Ground-state phase diagram of the Ising model on the centred rectangular lattice

The infinite centred rectangular lattice consists of the integer points (x, y) with x + y even, with metric R² = x² + 2y². Each site has a spin σ = ±1, and H = Σ J σᵢσⱼ + Σ Y σᵢσⱼσₖσₗ, counting each pair once, with couplings labelled by symmetry class. Y acts on every image of the 4-site cluster (0,0), (2,0), (1,1), (0,2) (4 per site).

class | R² | example | pairs per site
1 | 3 | (0,0) to (1,1) | 2
2 | 4 | (0,0) to (2,0) | 1

Bound the ground-state energy per site, E₀, for all real J₁, J₂ and Y.

With spatial averages C = ⟨σᵢσⱼ⟩ and U = ⟨σᵢσⱼσₖσₗ⟩, the energy per site is E = 2J₁C₁ + J₂C₂ + 4YU. An inequality that holds in every state of a small cluster can be averaged over all the cluster's symmetry images. That makes it a linear constraint on these moments in any configuration, periodic or not. Below, a, b, c, … are the values on a cluster's sites, in order, and brackets give the classes of their pairs.

On the triangle a (0,0), b (2,0), c (1,1) [ac, bc in class 1; ab in 2], ⟨(a+b−c)²⟩ = 3 − 4C₁ + 2C₂ ≥ 1, as the sum is odd, so L₁ = 1 − 2C₁ + C₂ ≥ 0.
On the sites of L₁, (a+b+c)² ≥ 1 gives L₂ = 1 + 2C₁ + C₂ ≥ 0.
On the 4-site cluster a (0,0), b (2,0), c (1,1), d (0,2), add these lines, whose means follow the arrows:
  −cd → −C₁
  −ab → −C₂
  abcd → U
Over 2⁴ states the least sum is −1, so L₃ = 1 − C₁ − C₂ + U ≥ 0.
On the sites of L₃, add:
  cd → C₁
  −ab → −C₂
  −abcd → −U
Over 2⁴ states the least sum is −1, so L₄ = 1 + C₁ − C₂ − U ≥ 0.
On a (0,0), b (2,0), c (1,1), d (0,2), e (2,2), add:
  ab + de → 2C₂
  −(abcd + abce + acde + bcde) → −4U
Over 2⁵ states the least sum is −2, so L₅ = 1 + C₂ − 2U ≥ 0.
On the sites of L₅, add:
  ab + de → 2C₂
  abcd + abce + acde + bcde → 4U
Over 2⁵ states the least sum is −2, so L₆ = 1 + C₂ + 2U ≥ 0.

These enclose a polytope with 5 vertices. As E is linear, its least value at a vertex bounds E₀ from below.

vertex | k with Lₖ = 0 | C₁ | C₂ | U | E
I | 1, 3, 4, 5 | 1 | 1 | 1 | 2J₁ + J₂ + 4Y
II | 1, 2, 5, 6 | 0 | −1 | 0 | −J₂
III | 2, 3, 4, 6 | −1 | 1 | −1 | J₂ − 2J₁ − 4Y
IV | 1, 3, 6 | 1/2 | 0 | −1/2 | J₁ − 2Y
V | 2, 4, 5 | −1/2 | 0 | 1/2 | 2Y − J₁

Periodic structures realize these:
I: σ = +1 everywhere.
II: σ = −1 only where x − y ≡ 0 mod 4 (2-site cell).
III: σ = −1 only where x ≡ 0 mod 2 (2-site cell).
IV: σ = −1 only where x − y ≡ 0, 2 mod 8 (4-site cell).
V: σ = −1 only where 3x − y ≡ 0, 2 mod 8 (4-site cell).

As all 5 are realized, the bound is always exact. A realized vertex is a ground state wherever no adjacent vertex (in brackets) is lower:
I: J₁ + J₂ + 2Y ≤ 0 (II), J₁ + 2Y ≤ 0 (III), J₁ + J₂ + 6Y ≤ 0 (IV), 3J₁ + J₂ + 2Y ≤ 0 (V).
II: J₁ + J₂ + 2Y ≥ 0 (I), J₂ ≥ J₁ + 2Y (III), J₁ + J₂ ≥ 2Y (IV), J₂ + 2Y ≥ J₁ (V).
III: J₁ + 2Y ≥ 0 (I), J₁ + 2Y ≥ J₂ (II), 3J₁ + 2Y ≥ J₂ (IV), J₁ + 6Y ≥ J₂ (V).
IV: J₁ + J₂ + 6Y ≥ 0 (I), 2Y ≥ J₁ + J₂ (II), J₂ ≥ 3J₁ + 2Y (III).
V: 3J₁ + J₂ + 2Y ≥ 0 (I), J₁ ≥ J₂ + 2Y (II), J₂ ≥ J₁ + 6Y (III).

The last table starts from the box in which each moment has its own range, and admits the Lₖ by cluster size. It counts the region's vertices and those that a structure realizes. The searches whose results were kept took 0.7 s.

inequalities | vertices | realized | relative volume
none | 8 | 2 | 6.00
up to 3 sites | 6 | 2 | 3.00
up to 4 sites | 6 | 2 | 1.67
up to 5 sites | 5 | 5 | 1.00